At which order in the interaction does each density-matrix bound fail? Dioxygen difluoride (FOOF) with O1–O2 at 1.8 Å, (6e, 6o)

The model geometry is C2, with these bond lengths in Å: O1–F1, O2–F2 1.47; O1–O2 1.24. Angle: F1–O1–O2 109°. Dihedral: F1–O1–O2–F2 −87°. From there O1–O2 is set to 1.8 Å, the pieces moving rigidly. H is the Coulomb Hamiltonian of 6 electrons in the 6 active orbitals of a ¹A CASSCF/cc-pVDZ solution, with 14 inner orbitals (7 a, 7 b) kept full. The orbitals listed are the canonical Hartree–Fock orbitals of this H. This finite model is defined by its integrals in double precision, and its lower bounds say nothing about the continuum.

Orbitals (C2 labels; main atomic weights):
1 (a): σ(O–F); F 2p 55%, O 2p 45%
2 (b): σ(O–F); F 2p 56%, O 2p 44%
3 (a): σ(O1–O2); O 2p 98%
4 (b): σ*(O1–O2); O 2p 90%
5 (a): σ*(O–F); O 2p 51%, F 2p 41%
6 (b): σ*(O–F); O 2p 57%, F 2p 37%

The determinant Φ with occupations |222000⟩ lies at −348.1265 hartree. E is H's lowest singlet eigenvalue, in millihartree (mEh) from there, and −E will be called the correlation energy. Now let F be Φ's Fock operator and H(λ) = F + λ(H − F), with integrals again in double precision. E(λ) is its lowest singlet eigenvalue minus ⟨Φ|H(λ)|Φ⟩. How do the lower bounds on E(λ)/λ² depend on λ?

Energy bounds are rounded outwards (lower ones down, upper ones up). The gaps and percentages that follow come from the printed numbers.

⟨H⟩ is linear in the one- and two-electron density matrices (the moments), so its minimum under conditions that every state obeys is a lower bound, here certified in interval arithmetic. The minimizing moments are called the optimum. With annihilators a, occupations n = a†a and their total N, ⟨B†B⟩ ≥ 0 for any linear combination B of monomials aa (D), a†a† (Q) or a†a (G). For aaa (T1) or a†aa (T2), the three-electron terms cancel in ⟨B†B + BB†⟩ ≥ 0. The moments are spin-invariant, and obey the sum rules ⟨X(N − 6)⟩ = ⟨XS_z⟩ = 0 for X = 1 or a†a.

The orbital energies are −733, −719, −582, −21, 166, 179 mEh. As λ → 0, E/λ² tends to the MP2 energy. In it, moving electrons i,j → a,b gives −c(x² + y² − xy)/Δ, with the repulsion integrals x = (i,a|j,b) and y = (i,b|j,a), the rise Δ in orbital energies, and c = 1, 2 or 4 orderings of the indices. The largest terms are:
3,3 → 4,4: (3,4|3,4) = 248, so −248²/1122 = −54.8
1,2 → 5,6: (1,5|2,6) = −133 and (1,6|2,5) = −125, so −4×(133² + 125² − 133×125)/1797 = −37.1
1,3 → 4,6: (1,4|3,6) = −16 and (1,6|3,4) = −85, so −4×(16² + 85² − 16×85)/1473 = −16.6
2,3 → 4,5: (2,4|3,5) = 13 and (2,5|3,4) = 75, so −4×(13² + 75² − 13×75)/1446 = −13.3
1,1 → 5,5: (1,5|1,5) = 138, so −138²/1798 = −10.6
2,2 → 6,6: (2,6|2,6) = 129, so −129²/1796 = −9.3
2,2 → 5,5: (2,5|2,5) = 127, so −127²/1770 = −9.1
From unrounded integrals, all terms add up to −168.79 (uncertified).

Bounds on E/λ², from above by the numerically exact full-CI state Ψ, with each gap as a share of that correlation energy. Pauli caps each spin orbital at one electron, and – was not solved. At λ = 2, the lowest state is no longer one that resembles Φ.
λ | weight of Φ | upper | D+Pauli | DQ | DG | DQG | DQG+T1 | DQG+T1+T2
1/32 | 0.99988 | −170.4808 | −32690 (19075%) | −543 (219%) | −174.44 (2.3%) | −173.13 (1.6%) | −170.5379 (0.033%) | –
1/16 | 0.99952 | −172.2100 | −17255 (9920%) | −544 (216%) | −176.24 (2.3%) | −174.94 (1.6%) | −172.2746 (0.038%) | –
1/8 | 0.9980 | −175.8021 | −9562 (5339%) | −548 (212%) | −180.02 (2.4%) | −178.74 (1.7%) | −175.9129 (0.063%) | −175.8060 (0.0022%)
1/4 | 0.9913 | −183.5790 | −5685 (2997%) | −555 (202%) | −188.37 (2.6%) | −187.09 (1.9%) | −183.920 (0.19%) | −183.6051 (0.014%)
1/2 | 0.9579 | −202.0554 | −3539 (1651%) | −571 (183%) | −208.87 (3.4%) | −207.34 (2.6%) | −203.342 (0.64%) | −202.2385 (0.091%)
1 | 0.747 | −255.853 | −2158 (743%) | −1427 (458%) | −268.35 (4.9%) | −266.00 (4.0%) | −259.76 (1.5%) | −256.718 (0.34%)
2 | 0.000 | −405.8889 | −1377 (239%) | −1303 (221%) | −408.21 (0.57%) | −407.623 (0.43%) | −405.9430 (0.013%) | −405.9068 (0.0044%)
−1/2 | 0.9782 | −146.3325 | −3986 (2624%) | −570 (290%) | −151.31 (3.4%) | −149.59 (2.2%) | −147.423 (0.75%) | −146.3649 (0.022%)
−1 | 0.932 | −129.655 | −2637 (1934%) | −1168 (801%) | −139.12 (7.3%) | −136.75 (5.5%) | −132.90 (2.5%) | −130.228 (0.44%)
seconds at λ = 1 | – | – | 0.02 | 0.03 | 0.05 | 0.06 | 0.1 | 0.5

If a gap in E goes as λᵖ, then doubling λ multiplies the gap in E/λ² by 2ᵖ⁻².
conditions | λ | p
D+Pauli | 1/32 to 1/16 | 2 + log₂(17082.79/32519.5192) = 1.1
DQ | 1/32 to 1/16 | 2 + log₂(371.79/372.5192) = 2.0
DG | 1/32 to 1/16 | 2 + log₂(4.03/3.9592) = 2.0
DQG | 1/32 to 1/16 | 2 + log₂(2.73/2.6492) = 2.0
DQG+T1 | 1/32 to 1/16 | 2 + log₂(0.0646/0.0571) = 2.2
DQG+T1+T2 | 1/8 to 1/4 | 2 + log₂(0.0261/0.0039) = 4.7
To judge by these couplings: D+Pauli fails already at first order; DQ, DG, DQG and DQG+T1 get the second-order (MP2) term wrong; DQG+T1+T2 has an error that falls much faster than λ².

An eigenvalue is the least value of a condition's mean square over B with coefficients of norm 1. These are uncertified, like the moments below (– if above −10⁻⁵).
λ | 1/8 | 1/4 | 1/2 | 1 | 2 | −1/2 | −1
G at the DQ optimum | −0.016 | −0.064 | −0.23 | −2.0 | −2.0 | −0.29 | −2.0
T1 at the DQG optimum | −0.00017 | −0.00058 | −0.0022 | −0.017 | −0.16 | −0.0023 | −0.012
T2 at the DQG optimum | −0.00029 | −0.00088 | −0.0035 | −0.030 | −0.21 | −0.0034 | −0.019

At λ = 1/4, the DQ optimum violates G, for example on orbitals 1, 2 [σ(O–F)]. Take B₁ = a†₂↓a₁↓ and B₂ = a†₁↑a₂↑.
rounded mean of | Ψ | DQ
B₁†B₁ = n₁↓(1−n₂↓) = n₁↓ − n₁↓n₂↓ | 0.002 | 0.000
B₂†B₂ = (1−n₁↑)n₂↑ = n₂↑ − n₁↑n₂↑ | 0.002 | 0.000
B₁†B₂ = a†₁↓a₂↓a†₁↑a₂↑ = a†₁↑a†₁↓a₂↓a₂↑ | 0.001 | 0.007
In the last column B₁ has a mean square of about zero, which by Cauchy–Schwarz leaves no room for such a cross term. For B = B₁ − B₂, ⟨B†B⟩ = 0.000 + 0.000 − 2×0.007 = −0.014, against 0.002 in Ψ.

At λ = 1/4, the DQG optimum violates T1, for example on orbitals 1, 2 [σ(O–F)], 3 [σ(O1–O2)], 4 [σ*(O1–O2)] and 5, 6 [σ*(O–F)]. Take B₁ = a₆↓a₃↑a₁↑, B₂ = a₅↓a₃↑a₂↑ and B₃ = a₄↑a₃↓a₃↑ (braces are anticommutators).
rounded mean of | Ψ | DQG
{B₁†, B₁} = n₁↑n₃↑n₆↓ + (1−n₁↑)(1−n₃↑)(1−n₆↓) = 1 − n₁↑ − n₃↑ − n₆↓ + n₁↑n₃↑ + n₁↑n₆↓ + n₃↑n₆↓ | 0.00103 | 0.00088
{B₂†, B₂} = n₂↑n₃↑n₅↓ + (1−n₂↑)(1−n₃↑)(1−n₅↓) | 0.00104 | 0.00087
{B₃†, B₃} = n₃↑n₃↓n₄↑ + (1−n₃↑)(1−n₃↓)(1−n₄↑) | 0.00021 | 0.00009
{B₁†, B₂} = [n₃↑ + (1−n₃↑)]a†₁↑a†₆↓a₅↓a₂↑ = a†₁↑a†₆↓a₅↓a₂↑ | 0.00082 | 0.00059
{B₁†, B₃} = −[n₃↑ + (1−n₃↑)]a†₁↑a†₆↓a₄↑a₃↓ = −a†₁↑a†₆↓a₄↑a₃↓ | 0.00009 | 0.00036
{B₂†, B₃} = −[n₃↑ + (1−n₃↑)]a†₂↑a†₅↓a₄↑a₃↓ = −a†₂↑a†₅↓a₄↑a₃↓ | −0.00004 | −0.00020
For B = B₁ − B₂ − B₃, the last column gives ⟨B†B + BB†⟩ = 0.00088 + 0.00087 + 0.00009 − 2×0.00059 − 2×0.00036 − 2×0.00020 = −0.00046, against 0.00038 in Ψ.

At λ = 1/4, the DQG optimum violates T2, for example on orbitals 1 [σ(O–F)], 3 [σ(O1–O2)], 4 [σ*(O1–O2)] and 6 [σ*(O–F)]. Take B₁ = a†₄↓a₆↑a₄↑ and B₂ = a†₁↓a₄↑a₃↑.
rounded mean of | Ψ | DQG
{B₁†, B₁} = n₄↑(1−n₄↓)n₆↑ + (1−n₄↑)n₄↓(1−n₆↑) = n₄↓ − n₄↑n₄↓ + n₄↑n₆↑ − n₄↓n₆↑ | 0.00055 | 0.00037
{B₂†, B₂} = (1−n₁↓)n₃↑n₄↑ + n₁↓(1−n₃↑)(1−n₄↑) | 0.00016 | 0.00001
{B₁†, B₂} = −[n₄↑ + (1−n₄↑)]a†₁↓a†₆↑a₄↓a₃↑ = −a†₁↓a†₆↑a₄↓a₃↑ | 0.00009 | 0.00036
In the last column the cross term's size exceeds the Cauchy–Schwarz limit √(0.00037×0.00001) = 0.00006. For B = B₁ − B₂, ⟨B†B + BB†⟩ = 0.00037 + 0.00001 − 2×0.00036 = −0.00034, against 0.00053 in Ψ.

At λ = 2, the DQ optimum violates G, for example on orbitals 1 [σ(O–F)], 4 [σ*(O1–O2)] and 5 [σ*(O–F)]. Take B₁ = a†₄↑a₁↓ and B₂ = a†₄↑a₅↓.
rounded mean of | Ψ | DQ
B₁†B₁ = n₁↓(1−n₄↑) = n₁↓ − n₁↓n₄↑ | 0.222 | 0.035
B₂†B₂ = (1−n₄↑)n₅↓ = n₅↓ − n₄↑n₅↓ | 0.216 | −0.011
B₁†B₂ = (1 − n₄↑)a†₁↓a₅↓ | 0.001 | −0.476
The last column's −0.011 for B₂ is already impossible, and the cross term makes it worse. For B = B₁ + B₂, ⟨B†B⟩ = 0.035 − 0.011 − 2×0.476 = −0.928, against 0.440 in Ψ.

At λ = −1, the DG optimum violates Q, for example on orbitals 3 [σ(O1–O2)] and 4 [σ*(O1–O2)]. Take B₁ = a†₄↑a†₄↓ and B₂ = a†₃↑a†₃↓.
rounded mean of | Ψ | DG
B₁†B₁ = (1−n₄↑)(1−n₄↓) = 1 − n₄↑ − n₄↓ + n₄↑n₄↓ | 0.9539 | 0.9360
B₂†B₂ = (1−n₃↑)(1−n₃↓) = 1 − n₃↑ − n₃↓ + n₃↑n₃↓ | 0.0237 | 0.0254
B₁†B₂ = a₄↓a₄↑a†₃↑a†₃↓ = a†₃↑a†₃↓a₄↓a₄↑ | 0.1474 | 0.1608
In the last column the cross term's size exceeds the Cauchy–Schwarz limit √(0.9360×0.0254) = 0.1542. For B = B₁ − 5B₂, ⟨B†B⟩ = 0.9360 + 25×0.0254 − 10×0.1608 = −0.0370, against 0.0724 in Ψ.

The DQ gap is 94 times the DG gap with repulsion (λ = 1), and 110 times it with attraction (λ = −1).